The Lipkin–Meshkov–Glick model with 40 fermions: bounds from sums of squares

40 fermions occupy two 40-fold levels a distance 20 apart, in the multiplet of largest quasi-spin. They have the pair-scattering term −(S₊² + S₋²)/2 and an exchange term 0.5 (S_x² + S_y²). On the 41 states of S = 20, with [S_x, S_y] = iS_z,
H = −0.5 S_x² + 1.5 S_y² + 20 S_z.
Bound the lowest eigenvalue E.

Bounds are rounded outwards (lower ones down, upper ones up). Gaps and percentages come from the printed numbers, unless stated otherwise.

A coherent state along the unit vector n has ⟨S_x²⟩ = 390 n_x² + 10, so ⟨H⟩ = −195 n_x² + 585 n_y² + 400 n_z + 10. At n = (0, 0, −1), E ≤ −390.0. At the unrounded minimum the curvatures of ⟨H⟩/S are 0.5000 and 78.50, so harmonic fluctuations would lower its −390.00 by (√78.50 − √0.5000)²/4, to −406.62 (uncertified). With m the projection on the unrounded best n, the states m = 19 and 18 lie 39.5 and 78.0 above m = 20, and |⟨20|H|18⟩| ≈ 27.9. Mixing m ≥ 18 gives E ≤ −398.96, m ≥ 16 gives E ≤ −402.11, m ≥ 12 gives E ≤ −404.09 and m ≥ 4 gives E ≤ −404.46.

Berezin–Lieb. H is an integral over coherent-state projectors, which resolve the identity, of a function found by S_x → 21 n_x and S_x² → 21·21.5 n_x² − 10.5. So E is at least that function's minimum on the sphere. The function is −225.75 n_x² + 677.25 n_y² + 420 n_z − 10.5. Adding 225.75 (n² − 1) and completing squares, E ≥ −10.5 − 225.75 − 210²/225.75 ≥ −431.6.

Real squares. Adding 0.5 times the Casimir S_x² + S_y² + S_z² = 420 gives H + 210 = 2 S_y² + 0.5 S_z² + 20 S_z. Completing each square, E ≥ −210 − 10²/0.5 ≥ −410.0. Equality would need the sharp values S_y = 0 and S_z = −20, against ΔS_x ΔS_y ≥ |⟨S_z⟩|/2 = 10.

Complex squares are positive too, and bring in the commutators:
A = 0.03 S_x − 0.24 iS_y, A†A = 0.0009 S_x² + 0.0576 S_y² + 0.0072 S_z,
B = 0.53 S_z + 9.88, B†B = 0.2809 S_z² + 10.4728 S_z + 97.6144.
With 0.53 times the Casimir,
H + 222.6 = 0.03 S_x² + 2.03 S_y² + 0.53 S_z² + 20 S_z = A†A/0.03 + B†B/0.53 + r S_y² − 9.88²/0.53,
where r = 2.03 − 0.24²/0.03 ≈ 0.11 > 0. So E ≥ −222.6 − 9.88²/0.53 ≥ −406.78.

Diagonalization gives E ≤ −404.4629, which is about 14.5 below the best coherent state's −390.00. Gaps are shares of that 14.5. The ground state's unrounded moments give ⟨A†A/0.03⟩ ≈ 0.56, ⟨B†B/0.53⟩ ≈ 1.5 and ⟨r S_y²⟩ ≈ 0.21. The harmonic estimate is too low by 15%. The best sums of squares of polynomials of degree d in the spin give these bounds, beside the (uncertified) moments of their dual solutions. Each row has its own certificate, which isn't printed, so d = 1 can beat the rounded squares above.
d | operators | E ≥ | gap | ⟨S_x²⟩ | ⟨S_y²⟩ | ⟨S_z²⟩ | ⟨S_z⟩ | time
1 | 4 | −406.6473 | 15% | 74.19 | 1.16 | 344.65 | −18.56 | 30 ms
2 | 9 | −404.4699 | 0.048% | 49.83 | 1.90 | 368.26 | −19.12 | 70 ms
3 | 16 | −404.4630 | 0.00069% | 49.64 | 1.91 | 368.45 | −19.12 | 0.2 s
exact | – | −404.4630 | – | 49.64 | 1.91 | 368.45 | −19.12 | –

For other spins, with the linear terms multiplied by S/20, the energy, that scale and each method's gap are below. The row S = 20 uses the figures above, and the others unrounded ones.
S | E ≤ | scale | Berezin–Lieb | real squares | d = 1 | d = 2
5 | −25.4 | 2.95 | 291% | 70% | 34% | 0.054%
10 | −101.6 | 6.62 | 226% | 51% | 22% | 0.046%
20 | −404.4 | 14.5 | 187% | 38% | 15% | 0.048%
40 | −1610.9 | 31.0 | 163% | 29% | 11% | 0.047%
80 | −6425.4 | 65.4 | 147% | 22% | 7.8% | 0.044%